Quantum Max Cut on a closed ladder of 6 rungs with crossed diagonals

On 12 qubits, hᵢⱼ = (1 − SWAPᵢⱼ)/2 projects on a singlet. Bound the top eigenvalue λ of Σ hᵢⱼ over the 30 edges 1–2, 1–6, 1–7, 1–8, 1–12, 2–3, 2–7, 2–8, 2–9, 3–4, 3–8, 3–9, 3–10, 4–5, 4–9, 4–10, 4–11, 5–6, 5–10, 5–11, 5–12, 6–7, 6–11, 6–12, 7–8, 7–12, 8–9, 9–10, 10–11, 11–12.

Bounds are rounded outwards (lower ones down, upper ones up). Percentages come from the printed bounds, and the share of λ that the matching achieves is rounded down.

Any state's score bounds λ from below. A maximum cut, {1,3,5,7,9,11} | {2,4,6,8,10,12}, misses 1–7, 2–8, 3–9, 4–10, 5–11, 6–12, and scores 24/2 as a product state. Singlets on the matching 1–12, 2–9, 3–10, 4–11, 5–6, 7–8 leave 1/4 on the other edges, and score 6 + 24/4 = 12.

From above, a star of d edges has Σh ≤ (d+1)/2, so the positive parts of 2⟨h⟩ − 1 form a fractional matching. Its dual, yᵢ + yⱼ ≥ 1 with y = 1/2 on every vertex, gives λ ≤ (30 + 6)/2 = 18.

Squares of Hermitian operators are nonnegative, and expand by h² = h and {hᵢⱼ, hᵢₖ} = (hᵢⱼ + hᵢₖ − hⱼₖ)/2. Images are under the 768 symmetries generated by (6 12), (5 11), (4 10), (3 9), (1 2)(3 6)(4 5)(7 8)(9 12)(10 11) and (1 6 5 4 3 2)(7 12 11 10 9 8).
  (5 − 2(h₁,₂ + h₁,₆ + h₁,₈ + h₁,₁₂) − 3h₁,₇)² = 25 − 7(h₁,₂ + h₁,₆ + h₁,₈ + h₁,₁₂) − 9h₁,₇ − 2(h₂,₆ + h₂,₈ + h₂,₁₂ + h₆,₈ + h₆,₁₂ + h₈,₁₂) − 3(h₂,₇ + h₆,₇ + h₇,₈ + h₇,₁₂), weight 1, 12 images
The weighted sum is ≥ 0, with constant 12×25 = 300. Dropping non-edges, each coefficient of −h should reach 20:
  24 edges like 1–2: 2×7 + 2×3 = 20
  1–7, 2–8, 3–9, 4–10, 5–11, 6–12: 2×9 + 4×2 = 26
So λ ≤ 300/20 = 15.

Diagonalization certifies 14.6174 ≤ λ ≤ 14.6175. Measured from the lower end, the stars are 23% off and these squares 2.6%. At level k of a hierarchy, a semidefinite program finds the best sum of squares of degree-k polynomials in Paulis or swaps:
  Pauli level 1 (4 moments): λ ≤ 21.0001, 44% off
  swap level 1 (30 moments): λ ≤ 14.7118, 0.65% off
  Pauli level 2 (30 moments, 0.1 s): λ ≤ 14.6543, 0.25% off

Uncertified ⟨h⟩ at swap level 1 (in brackets, the top eigenstate), for one edge of each symmetry class: 0.61 (0.61) on 1–2, 0.00 (0.00) on 1–7.

Total spin 6 scores 0. For each lower total spin S, the top eigenvalue, and its bound from swap level 1 with ⟨hS²⟩ = S(S+1)⟨h⟩ imposed:
  S = 5, irrep [11,1], dimension 12 − 1 = 11: 4; bound 4.071
  S = 4, irrep [10,2], dimension 66 − 12 = 54: 7.489; bound 7.707
  S = 3, irrep [9,3], dimension 220 − 66 = 154: 10.299; bound 10.509
  S = 2, irrep [8,4], dimension 495 − 220 = 275: 12.462; bound 12.611
  S = 1, irrep [7,5], dimension 792 − 495 = 297: 13.897; bound 14.012
  S = 0, irrep [6,6], dimension 924 − 792 = 132: 14.617; bound 14.712
Only S = 0 has a bound reaching λ.

By the printed squares alone, the matching achieves 12/15 ≥ 80.0% of λ.